Second-order bounds on the spin population of N10 in the tetracyanoethylene radical anion

The tetracyanoethylene radical anion, C₆N₄⁻, has the SMILES N#CC(C#N)=C(C#N)C#N when neutral, whose order numbers its heavy atoms. It is held planar, with these (y, z) in Å and their images under y → −y and z → −z: N1 (−2.09, −2.19), C2 (−1.46, −1.20), C3 (−0.72, 0). Ĥ is the Coulomb Hamiltonian of 9 of its 11 valence π electrons (56 electrons in all are frozen) in 9 orbitals: π₂² π₃² π₄² π₅² π₆¹ of Hartree–Fock (ROHF) in cc-pVDZ, and the 4 virtual π combinations closest to the STO-3G space. Its rounded integrals define a finite-basis problem, not the continuum one. Energies are in Eh, with totals counted from E(ROHF) = −445.033 Eh. The spin-averaged Fock levels are π₂ −0.385, π₃ −0.352, π₄ −0.346, π₅ −0.237 (23% each on C3 and C6), π₆ 0.007 (32% each on C3 and C6), π₇ 0.419, π₈ 0.428, π₉ 0.506 and π₁₀ 0.604 (15% each on C3 and C6). Percentages are uncertified weights of orbitals on atoms and, below, of vectors in excitations i → a of the ROHF determinant (only the largest are listed).

ψ is the lowest of 2220 ²B₁g states (in D₂h), and A is the spin population of N10, n↑ − n↓ on that atom for the largest S_z, averaged over its D₂h images. Operators are projected on these states. Atomic orbitals are the valence STO-3G functions, projected on all valence π orbitals, inactive ones included, and Löwdin-orthogonalized. Enclose ⟨A⟩ in ψ with a width quadratic in the error of the trial states φ: configuration interaction truncated by excitation rank. A sharp floor under the second level may be used. Bounds are rounded outwards. Widths are taken from the printed bounds; other table entries, intermediate steps and diagnostics use unrounded values.

As exceptions, shares of the width and ratios quoted in the text come from the printed numbers. The bound s on the sine of φ's angle to ψ is rounded up.

The one-electron matrix of n↑ has the rounded eigenvalues 0 (×5), 0.205, 0.25 (×3). Filling the unrounded ones from either end with 5 up spins and 4 down spins gives A₋ = −0.96 ≤ A ≤ A₊ = 0.96. The second ²B₁g level (56% π₂ → π₆), rounded down, is β = 0.169. A verified Cholesky factorization of Ĥ − β plus a rank-one term proves that only ψ lies below it (this step needs the whole matrix, and is not timed below). Let E and a be the means in φ, r = (Ĥ − E)φ, σ = ‖r‖ and f = (A − a)φ. By Temple and Eckart, the sine of φ's angle to ψ is at most s = σ/√(σ² + (β − E)²).

For x ⊥ φ, subtracting [Ĥ, |x⟩⟨φ| − |φ⟩⟨x|] from A leaves ⟨A⟩ unchanged since ψ is an eigenstate (the hypervirial theorem). In φ, the mean becomes a′ = a − 2⟨r, x⟩ and the spread ρ = ‖f − Kx‖, where K is Ĥ − E projected off φ. Splitting ψ along and across φ then puts ⟨A⟩ between a′ ∓ 2sρ + s²(A∓ − a′ ∓ 2σ‖x‖), and solving Kx ≈ f removes the term linear in s.

CISDTQ5 has E = −0.0769 and σ = 0.01225, so s = 0.01225/√(0.01225² + 0.2459²) ≈ 0.0498. It has a = 0.12107, ‖f‖ = 0.2355 and ⟨r, f⟩ = −4.32×10⁻⁶. On f, K has mean 0.29348 and root mean square 0.31369, so the best multiple is x = (0.29348/0.31369²) f = 2.98 f, with ρ = 0.2355×√(1 − (0.29348/0.31369)²) ≈ 0.083. With x minimizing ρ among m vectors f, Kf, …:
m | ms | ρ | ‖x‖ | a′ | 2sρ | lower | upper
0 | – | 0.235 | 0 | 0.12107 | 0.0234 | 0.094 | 0.147
1 | 19 | 0.0831 | 0.702 | 0.12109 | 0.00827 | 0.110 | 0.132
2 | 41 | 0.0411 | 0.824 | 0.12097 | 0.00409 | 0.114 | 0.128
4 | 68 | 0.0156 | 0.872 | 0.12106 | 0.00156 | 0.1167 | 0.1248
8 | 100 | 0.00137 | 0.884 | 0.12105 | 0.000136 | 0.1181 | 0.1234
16 | 160 | 5.99×10⁻⁶ | 0.885 | 0.12105 | 5.96×10⁻⁷ | 0.1183 | 0.1232

At m = 8 the bounds are 0.12105 − 0.000136 − 0.00247×(1.081 + 0.022) and 0.12105 + 0.000136 + 0.00247×(0.839 + 0.022). The two terms in ρ are then 5.1% of the width, against 88% at m = 0. The last x is 33% π₂ → π₆, 17% π₄ → π₈ and 16% π₃ → π₇, and its largest contributions to a′ − a are 2.0×10⁻⁶ (π₂ π₃² π₄² π₅ → π₆ π₇² π₈² π₉), 1.8×10⁻⁶ (π₃² π₄² π₅² → π₇² π₈² π₉²) and −1.5×10⁻⁶ (π₂ π₃ π₄ π₅² π₆ → π₇² π₈² π₉ π₁₀).

Diagonalization gives 0.121044, from which these errors are counted. Each row uses the first m within 15% of its best width, and the last column divides its width by 0.0474, the distance from ROHF's 0.0736 to the uncertified true 0.1210 (A₋ or A₊ marks a bound no better than that):
φ | dimension | σ | s | error of a | of the last a′ | width at m = 0 | m used | lower | upper | relative width
ROHF | 1 | 0.269 | 0.847 | −0.047 | 0.015 | 1.9 | 0 | A₋ | A₊ | 41
CIS | 11 | 0.263 | 0.833 | 0.0039 | 0.0012 | 1.9 | 0 | A₋ | A₊ | 41
CISD | 119 | 0.0872 | 0.340 | −0.0082 | −8.1×10⁻⁵ | 0.54 | 4 | −0.04 | 0.25 | 6.1
CISDT | 539 | 0.0779 | 0.306 | 0.00060 | 0.00013 | 0.48 | 4 | −0.01 | 0.23 | 5.1
CISDTQ | 1299 | 0.0161 | 0.0655 | −0.00025 | −1.8×10⁻⁶ | 0.071 | 8 | 0.1161 | 0.1250 | 0.19
CISDTQ5 | 1929 | 0.0122 | 0.0498 | 2.2×10⁻⁵ | 2.1×10⁻⁶ | 0.053 | 8 | 0.1181 | 0.1234 | 0.11
CISDTQ56 | 2177 | 0.00153 | 0.00623 | −1.4×10⁻⁶ | <10⁻⁸ | 0.0061 | 16 | 0.121001 | 0.121077 | 0.0016

For ROHF and CIS the commutator gains less than 15%. From CIS to CISDTQ56, s falls 130-fold, the plain width 310-fold and the corrected one 25000-fold. The ROHF value, 0.0735952, is first excluded by CISDTQ, and CISDTQ56 proves that correlation in this space raises ⟨A⟩ by 0.047405 to 0.047482. ⟨A⟩ is positive, as CISDTQ is the first to prove. Of the uncertified shift, 0.0474, changes of spin occupation (chiefly π₂ +0.008, π₄ +0.005, π₆ −0.034, π₇ +0.004 and π₈ +0.004) supply 0.0013. The other 0.0461 is off-diagonal, A_pq times the spin density matrix, with its largest terms from π₄–π₈ (2×0.124×0.0546 ≈ 0.014), π₃–π₇ (2×0.124×0.0508 ≈ 0.013) and π₂–π₁₀ (2×0.0835×0.0544 ≈ 0.0091).